Lowest level of a quantum-well structure with 100 meV barriers

In this cross-section the outer rectangles reach to infinity. The inner columns are 5, 5 and 8 nm wide, and the inner rows, from the top, 4, 5 and 4 nm high.

  1    2    3    4    5
  6   [7]  [8]  [9]  10
 11  [12]  13  [14]  15
 16  [17]  18  [19] [20]
 21   22   23   24   25

Brackets mark the well material, with V = 0 and effective mass m = 0.06. Elsewhere V = 100 meV and m = 0.067. Bound the lowest level E of −∇·c∇ + V in the plane, where c = (38.1/m) meV·nm², and its binding energy below the continuum of the quantum wells. Where is the coarse lower bound's slack?

Bounds, including those on the binding energy, are rounded outwards (lower ones down, upper ones up). Gaps and binding energies come from the printed bounds.

In meV and nm, c = 635.0 in the well and 568.7 outside. Motion along any one column or row costs at least that line's one-dimensional lowest level ε.

line | well widths | ε ≥
column 1, 6, 11, 16, 21 | no well | 100
column 2, 7, 12, 17, 22 | 13 nm | 18.3
column 3, 8, 13, 18, 23 | 4 nm | 62.8
column 4, 9, 14, 19, 24 | 13 nm | 18.3
column 5, 10, 15, 20, 25 | 4 nm | 62.8
row 1, 2, 3, 4, 5 | no well | 100
row 6, 7, 8, 9, 10 | 18 nm | 11.4
row 11, 12, 13, 14, 15 | 5 nm and 8 nm | 32.9
row 16, 17, 18, 19, 20 | 5 nm and unbounded | 0
row 21, 22, 23, 24, 25 | no well | 100

The outermost lines put the continuum's edge between 62.8348 and 62.8349. With ε as the potential along the other axis, and the smaller c throughout, the adiabatic bound is E ≥ 39.0 by columns and 35.3 by rows. Hard walls around an 8×13 nm rectangle give E ≤ 635.0×233π²/10816 ≤ 135.1, too high to show binding.

Hersch's method gives each shared border its own number p, and adds p∫ψ² over that border to the energy on one side and −p∫ψ² on the other, which changes nothing in total. Each rectangle then separates into intervals with these Robin coefficients at their ends (c∂ψ/∂n + pψ = 0), and E is at least the lowest rectangle's level. The table gives each interval's two coefficients and its ground state, with rounded constants and coordinates measured within the rectangle, and adds up the exact levels, each rounded down.

rectangle | x ends: ground state | y ends: ground state | level ≥
1 | (open, −138): exp(0.243x) | (−114, open): exp(−0.200y) | 100 − 33.5 − 22.9 = 43.6
2 | (138, −68): sinh(0.0605x + 0.25) | (−176, open): exp(−0.310y) | 100 − 2.1 − 54.5 = 43.4
3 | (68, −22): cos(0.101x − 0.87) | (−188, open): exp(−0.331y) | 100 + 5.7 − 62.2 = 43.5
4 | (22, 124): cos(0.152x − 0.25) | (−198, open): exp(−0.348y) | 100 + 13.0 − 69.0 = 44.0
5 | (−124, open): exp(−0.218x) | (−130, open): exp(−0.229y) | 100 − 27.1 − 29.8 = 43.1
6 | (open, −200): exp(0.352x) | (−24, 114): cos(0.160y + 0.26) | 100 − 70.4 + 14.5 = 44.1
7 | (200, −56): sin(0.113x + 0.34) | (12, 176): cos(0.236y − 0.080) | 8.0 + 35.4 = 43.4
8 | (56, −64): cosh(0.108x + 1.1) | (60, 188): cos(0.283y − 0.32) | −7.4 + 50.7 = 43.3
9 | (64, 188): sin(0.187(8−x) + 0.56) | (−38, 198): sin(0.181(4−y) + 0.53) | 22.3 + 20.8 = 43.1
10 | (−188, open): exp(−0.331x) | (−54, 130): sin(0.0996(4−y) + 0.41) | 100 − 62.2 + 5.6 = 43.4
11 | (open, −202): exp(0.355x) | (58, 24): cos(0.163y − 0.56) | 100 − 71.8 + 15.0 = 43.2
12 | (202, 32): cos(0.231x − 0.94) | (72, −12): cos(0.120y − 0.76) | 33.9 + 9.1 = 43.0
13 | (−32, −144): cosh(0.295x − 0.19) | (52, −60): cosh(0.113y + 1.1) | 100 − 49.6 − 7.3 = 43.1
14 | (144, 154): cos(0.210x − 0.82) | (42, 38): cos(0.155y − 0.40) | 28.0 + 15.1 = 43.1
15 | (−154, open): exp(−0.271x) | (−82, 54): cosh(0.160(5−y) + 0.68) | 100 − 41.8 − 14.6 = 43.6
16 | (open, −186): exp(0.327x) | (138, −58): sin(0.0936y + 0.37) | 100 − 60.9 + 4.9 = 44.0
17 | (186, 52): cos(0.242x − 0.88) | (188, −72): sin(0.0985y + 0.32) | 37.0 + 6.1 = 43.1
18 | (−52, −168): cosh(0.334x − 0.28) | (138, −52): sin(0.114y + 0.44) | 100 − 63.6 + 7.3 = 43.7
19 | (168, 82): cos(0.192x − 0.94) | (202, −42): sin(0.176y + 0.51) | 23.3 + 19.7 = 43.0
20 | (−82, open): exp(−0.129x) | (172, 82): cos(0.291y − 0.75) | −10.6 + 53.9 = 43.3
21 | (open, −114): exp(0.200x) | (open, −138): exp(0.243y) | 100 − 22.9 − 33.5 = 43.6
22 | (114, −38): sin(0.104x + 0.48) | (open, −188): exp(0.331y) | 100 + 6.1 − 62.2 = 43.9
23 | (38, −100): cosh(0.201x + 0.35) | (open, −138): exp(0.243y) | 100 − 23.1 − 33.5 = 43.4
24 | (100, 48): cos(0.163x − 0.82) | (open, −202): exp(0.355y) | 100 + 15.0 − 71.8 = 43.2
25 | (−48, open): exp(−0.0844x) | (open, −172): exp(0.302y) | 100 − 4.1 − 52.1 = 43.8

Hence E ≥ 43.0, set by rectangles 12 and 19. Subdividing tightens this. Each row below uses the optimal p on its grid for the lower bound, and Rayleigh–Ritz with piecewise biquadratic functions for the upper one. Those end in exponential tails.

parts per inner side | per open side | numbers p | lower | upper | gap/binding | time
1 | 1 | 40 | 43.29 | 44.73 | 7.6% | 9 ms
2 | 2 | 180 | 43.70 | 44.07 | 2.0% | 20 ms
4 | 4 | 760 | 43.839 | 43.897 | 0.31% | 50 ms
8 | 8 | 3120 | 43.873 | 43.887 | 0.074% | 0.3 s
16 | 17 | 13284 | 43.8825 | 43.8858 | 0.017% | 1.5 s

It binds by 18.9490 to 18.9524 meV (the table divides by the first), where the adiabatic bound allows 23.9 and the certificate 19.9.

With undivided rectangles, the best p makes all 25 levels equal, and their Lagrange multipliers act as probabilities. On the best trial state the 25 inequalities have a total slack of 43.8858 − 43.29 ≈ 0.60. The shares, uncertified, are:

rectangle | multiplier | trial probability | slack
14 | 31.8% | 31.8% | 20.3%
9 | 15.3% | 15.7% | 10.2%
19 | 14.6% | 15.0% | 9.1%
8 | 6.1% | 5.7% | 3.8%
13 | 5.1% | 5.3% | 9.2%
20 | 6.0% | 4.8% | 12.7%
15 | 3.9% | 3.9% | 22.5%
12 | 2.6% | 2.7% | 1.7%
4 | 2.3% | 2.4% | 0.8%
24 | 2.1% | 2.3% | 0.6%
7 | 2.1% | 2.1% | 1.5%
18 | 1.5% | 1.8% | 0.3%
10 | 1.0% | 1.3% | 1.1%
3 | 1.3% | 1.2% | 0.2%
25 | 1.5% | 1.1% | 2.7%
17 | 0.8% | 0.9% | 0.2%
23 | 0.4% | 0.4% | 0.9%
5 | 0.3% | 0.3% | 1.3%
the other seven together | 1.3% | 1.3% | 0.9%